Three Coulomb attractions of strengths 1, 1 and 4 between masses 1, 1 and 12

In the 3D continuum (ħ = 1), three particles with masses 1, 1 and 12 have
H = p₁²/2 + p₂²/2 + p₃²/24 − 1/r₁₂ − 1/r₁₃ − 4/r₂₃.
E is the bottom of the spectrum at zero total momentum, with no exchange symmetry imposed.

Final and intermediate bounds are rounded outwards (lower ones down, upper ones up), with their coefficients rounded in the safe direction and the minima after the result to the nearest. Gaps come from the printed bounds.

1. Pairs. If the momentum k is conjugate to a separation r, then ak² − g/r is a hydrogen atom, so at least −g²/(4a). A sum of such terms is at least the sum of their minima. If each particle splits its kinetic energy equally among its pairs, they get a = 1/2, 13/48, 13/48, and E ≥ −(1/(1/2) + 1/(13/48) + 16/(13/48))/4 = −421/26 ≥ −16.193.

2. Pairs at zero total momentum. Each of these momenta is conjugate to its pair's separation, and is squared using p₁ + p₂ + p₃ = 0:
k₁₂ = 5p₁/6 − p₂/6, k₁₂² = 5p₁²/6 + p₂²/6 − 5p₃²/36
k₁₃ = p₁, k₁₃² = p₁²
k₂₃ = 5p₂/6 − p₃/6, k₂₃² = −5p₁²/36 + 5p₂²/6 + p₃²/6
The kinetic energy is at least 21k₁₂²/62 + 7k₁₃²/24 + 33k₂₃²/62, term by term:
p₁²: (5/6)(21/62) + 7/24 − (5/36)(33/62) = 1/2
p₂²: (1/6)(21/62) + (5/6)(33/62) = 1/2
p₃²: −(5/36)(21/62) + (1/6)(33/62) = 1/24
So E ≥ −(1/(21/62) + 1/(7/24) + 16/(33/62))/4 = −1403/154 ≥ −9.111.

3. Local energy. The positive ψ = exp(−r₁₂/2 − 12r₁₃/13 − 48r₂₃/13) cancels every 1/r, and by Barta's inequality E is at least the least value of
Hψ/ψ = −1/4 − 6/13 − 96/13 − (6/13)·cos θ₁ − (24/13)·cos θ₂ − (48/169)·cos θ₃,
where θᵢ is the triangle's angle at i. With unit vectors eᵢ along the opposite sides, taken round the triangle, Σ wᵢ cos θᵢ = w₁w₂w₃(Σ 1/wᵢ² − |Σ eᵢ/wᵢ|²)/2. Here that vector's length is at least 169/48 − 13/24 − 13/6 ≥ 0, so the cosine terms are largest on a line with particle 3 in the middle, where they give 24/13 + 6/13 − 48/169 = 342/169. So E ≥ −10.120.

4. A trial state. Any state's mean energy bounds E from above. Put r₁₂ = x + y, r₁₃ = x + z, r₂₃ = y + z, with volume r₁₂r₁₃r₂₃ dx dy dz. For the weight exp(−αx − βy − γz), let Π = αβγ. In units of 1/Π³, the overlap (the integral of 1) is 2(α + β + γ)(αβ + αγ + βγ) − 4Π, and the integral of 1/r₁₂ is 2α²β² + (α + β + γ)Π. By parts, ψ = e^(−F) has ⟨p²⟩ = ⟨∇²F⟩/2. Take ψ = exp(−r₁₂/2 − 2r₁₃ − 11r₂₃/2).
ψ² has (α, β, γ) = (5, 12, 15), Π = 900 and overlap 2·32·315 − 4·900 = 16560. 1/r₁₂ gives 2·60² + 28800 = 36000, 1/r₁₃ gives 2·75² + 28800 = 40050 and 1/r₂₃ gives 2·180² + 28800 = 93600.
Then p₁² gives (1/2)·36000 + 2·40050 = 98100, p₂² gives (1/2)·36000 + (11/2)·93600 = 532800 and p₃² gives 2·40050 + (11/2)·93600 = 594900. The kinetic energy is (1/2)·98100 + (1/2)·532800 + (1/24)·594900 = 680475/2 and the net attraction is 36000 + 40050 + 4·93600 = 450450.
Multiplying the exponents by λ gives ⟨H⟩ ≤ 20.546λ² − 27.201λ. At λ ≈ 0.6620, E ≤ −27.201²/(4·20.546) ≤ −9.002.

Result: −9.111 ≤ E ≤ −9.002. Relative to the trial state's total binding, 9.002, the gaps are 79.9% (equal shares), 1.2% (tuned shares) and 12.4% (local energy). A large basis gives −9.013 (uncertified), 0.098 above the lower bound and 0.011 below the upper.

In the trial state at λ = 0.6620, ⟨p₁²⟩ ≈ 2.5961, ⟨p₂²⟩ ≈ 14.100 and ⟨p₃²⟩ ≈ 15.743. The pair terms of step 2 then average:
12: (21/62)·2.3269 − 1.4391 ≈ −0.651, against the minimum −0.738
13: (7/24)·2.5961 − 1.6010 ≈ −0.844, against the minimum −0.857
23: (33/62)·14.013 − 4·3.7417 ≈ −7.508, against the minimum −7.515

Second case. Three particles with masses 1, 1 and 12 have
H = p₁²/2 + p₂²/2 + p₃²/24 − 1/r₁₂ − 4/r₁₃ − 6/r₂₃.

1. Pairs. If each particle splits its kinetic energy equally among its pairs, they get a = 1/2, 13/48, 13/48, and E ≥ −(1/(1/2) + 16/(13/48) + 36/(13/48))/4 = −48.5.

2. Pairs at zero total momentum.
k₁₂ = 2p₁/3 − p₂/3, k₁₂² = 2p₁²/3 + p₂²/3 − 2p₃²/9
k₁₃ = 0.95p₁ − p₃/20, k₁₃² = 0.95p₁² − 0.0475p₂² + p₃²/20
k₂₃ = 0.9p₂ − p₃/10, k₂₃² = −0.09p₁² + 0.9p₂² + p₃²/10
The kinetic energy is at least 0.154k₁₂² + 0.467k₁₃² + 0.523k₂₃², term by term:
p₁²: (2/3)·0.154 + 0.95·0.467 − 0.09·0.523 ≤ 1/2
p₂²: (1/3)·0.154 − 0.0475·0.467 + 0.9·0.523 ≤ 1/2
p₃²: −(2/9)·0.154 + 0.05·0.467 + 0.1·0.523 ≤ 1/24
So E ≥ −(1/0.154 + 16/0.467 + 36/0.523)/4 ≥ −27.40.

3. Local energy. The positive ψ = exp(−r₁₂/2 − 48r₁₃/13 − 72r₂₃/13) cancels every 1/r, and by Barta's inequality E is at least the least value of
Hψ/ψ = −1/4 − 96/13 − 216/13 − (24/13)·cos θ₁ − (36/13)·cos θ₂ − (288/169)·cos θ₃,
where θᵢ is the triangle's angle at i. Dropping the square leaves ((36/13)·(24/13)/(288/169) + (36/13)·(288/169)/(24/13) + (24/13)·(288/169)/(36/13))/2 = 87/26. So E ≥ −27.60.

4. A trial state. Take ψ = exp(−r₁₂/2 − 3r₁₃ − 9r₂₃/2).
ψ² has (α, β, γ) = (7, 10, 15), Π = 1050 and overlap 2·32·325 − 4·1050 = 16600. 1/r₁₂ gives 2·70² + 33600 = 43400, 1/r₁₃ gives 2·105² + 33600 = 55650 and 1/r₂₃ gives 2·150² + 33600 = 78600.
Then p₁² gives (1/2)·43400 + 3·55650 = 188650, p₂² gives (1/2)·43400 + (9/2)·78600 = 375400 and p₃² gives 3·55650 + (9/2)·78600 = 520650. The kinetic energy is (1/2)·188650 + (1/2)·375400 + (1/24)·520650 = 1214875/4 and the net attraction is 43400 + 4·55650 + 6·78600 = 737600.
Multiplying the exponents by λ gives ⟨H⟩ ≤ 18.297λ² − 44.433λ. At λ ≈ 1.214, E ≤ −44.433²/(4·18.297) ≤ −26.97.

Result: −27.40 ≤ E ≤ −26.97. Relative to the trial state's total binding, 26.97, the gaps are 79.8% (equal shares), 1.6% (tuned shares) and 2.3% (local energy). A large basis gives −27.00 (uncertified).

In the trial state at λ = 1.214, ⟨p₁²⟩ ≈ 16.749, ⟨p₂²⟩ ≈ 33.329 and ⟨p₃²⟩ ≈ 46.225. The pair terms of step 2 then average:
12: 0.154·12.003 − 3.1740 ≈ −1.33, against the minimum −1.62
13: 0.467·16.640 − 4·4.0698 ≈ −8.51, against the minimum −8.57
23: 0.523·33.111 − 6·5.7482 ≈ −17.17, against the minimum −17.21

Third case. Three particles with masses 1, 1 and 12 have
H = p₁²/2 + p₂²/2 + p₃²/24 − 3/r₁₂ − 1/r₁₃ − 3/r₂₃.

1. Pairs. If each particle splits its kinetic energy equally among its pairs, they get a = 1/2, 13/48, 13/48, and E ≥ −(9/(1/2) + 1/(13/48) + 9/(13/48))/4 = −357/26 ≥ −13.731.

2. Pairs at zero total momentum.
k₁₂ = 2p₁/3 − p₂/3, k₁₂² = 2p₁²/3 + p₂²/3 − 2p₃²/9
k₁₃ = 0.8p₁ − p₃/5, k₁₃² = 0.8p₁² − 0.16p₂² + p₃²/5
k₂₃ = 2p₂/3 − p₃/3, k₂₃² = −2p₁²/9 + 2p₂²/3 + p₃²/3
The kinetic energy is at least 33k₁₂²/49 + 75k₁₃²/392 + 45k₂₃²/98, term by term:
p₁²: (2/3)(33/49) + 0.8·(75/392) − (2/9)(45/98) = 1/2
p₂²: (1/3)(33/49) − 0.16·(75/392) + (2/3)(45/98) = 1/2
p₃²: −(2/9)(33/49) + 0.2·(75/392) + (1/3)(45/98) = 1/24
So E ≥ −(9/(33/49) + 1/(75/392) + 9/(45/98))/4 ≥ −9.548.

3. Local energy. The positive ψ = exp(−3r₁₂/2 − 12r₁₃/13 − 36r₂₃/13) cancels every 1/r, and by Barta's inequality E is at least the least value of
Hψ/ψ = −9/4 − 6/13 − 54/13 − (18/13)·cos θ₁ − (54/13)·cos θ₂ − (36/169)·cos θ₃,
where θᵢ is the triangle's angle at i. With unit vectors eᵢ along the opposite sides, taken round the triangle, Σ wᵢ cos θᵢ = w₁w₂w₃(Σ 1/wᵢ² − |Σ eᵢ/wᵢ|²)/2. Here that vector's length is at least 169/36 − 13/54 − 13/18 ≥ 0, so the cosine terms are largest on a line with particle 3 in the middle, where they give 54/13 + 18/13 − 36/169 = 900/169. So E ≥ −12.191.

4. A trial state. Take ψ = exp(−r₁₂ − 3r₁₃/2 − 5r₂₃/2).
ψ² has (α, β, γ) = (5, 7, 8), Π = 280 and overlap 2·20·131 − 4·280 = 4120. 1/r₁₂ gives 2·35² + 5600 = 8050, 1/r₁₃ gives 2·40² + 5600 = 8800 and 1/r₂₃ gives 2·56² + 5600 = 11872.
Then p₁² gives 8050 + (3/2)·8800 = 21250, p₂² gives 8050 + (5/2)·11872 = 37730 and p₃² gives (3/2)·8800 + (5/2)·11872 = 42880. The kinetic energy is (1/2)·21250 + (1/2)·37730 + (1/24)·42880 = 93830/3 and the net attraction is 3·8050 + 8800 + 3·11872 = 68566.
Multiplying the exponents by λ gives ⟨H⟩ ≤ 7.5915λ² − 16.642λ. At λ ≈ 1.096, E ≤ −16.642²/(4·7.5915) ≤ −9.120.

Result: −9.548 ≤ E ≤ −9.120. Relative to the trial state's total binding, 9.120, the gaps are 50.6% (equal shares), 4.7% (tuned shares) and 33.7% (local energy). A large basis gives −9.187 (uncertified).

In the trial state at λ = 1.096, ⟨p₁²⟩ ≈ 6.1956, ⟨p₂²⟩ ≈ 11.000 and ⟨p₃²⟩ ≈ 12.502. The pair terms of step 2 then average:
12: (33/49)·5.0188 − 3·2.1415 ≈ −3.044, against the minimum −3.341
13: (75/392)·5.6969 − 2.3410 ≈ −1.251, against the minimum −1.307
23: (45/98)·10.124 − 3·3.1582 ≈ −4.826, against the minimum −4.900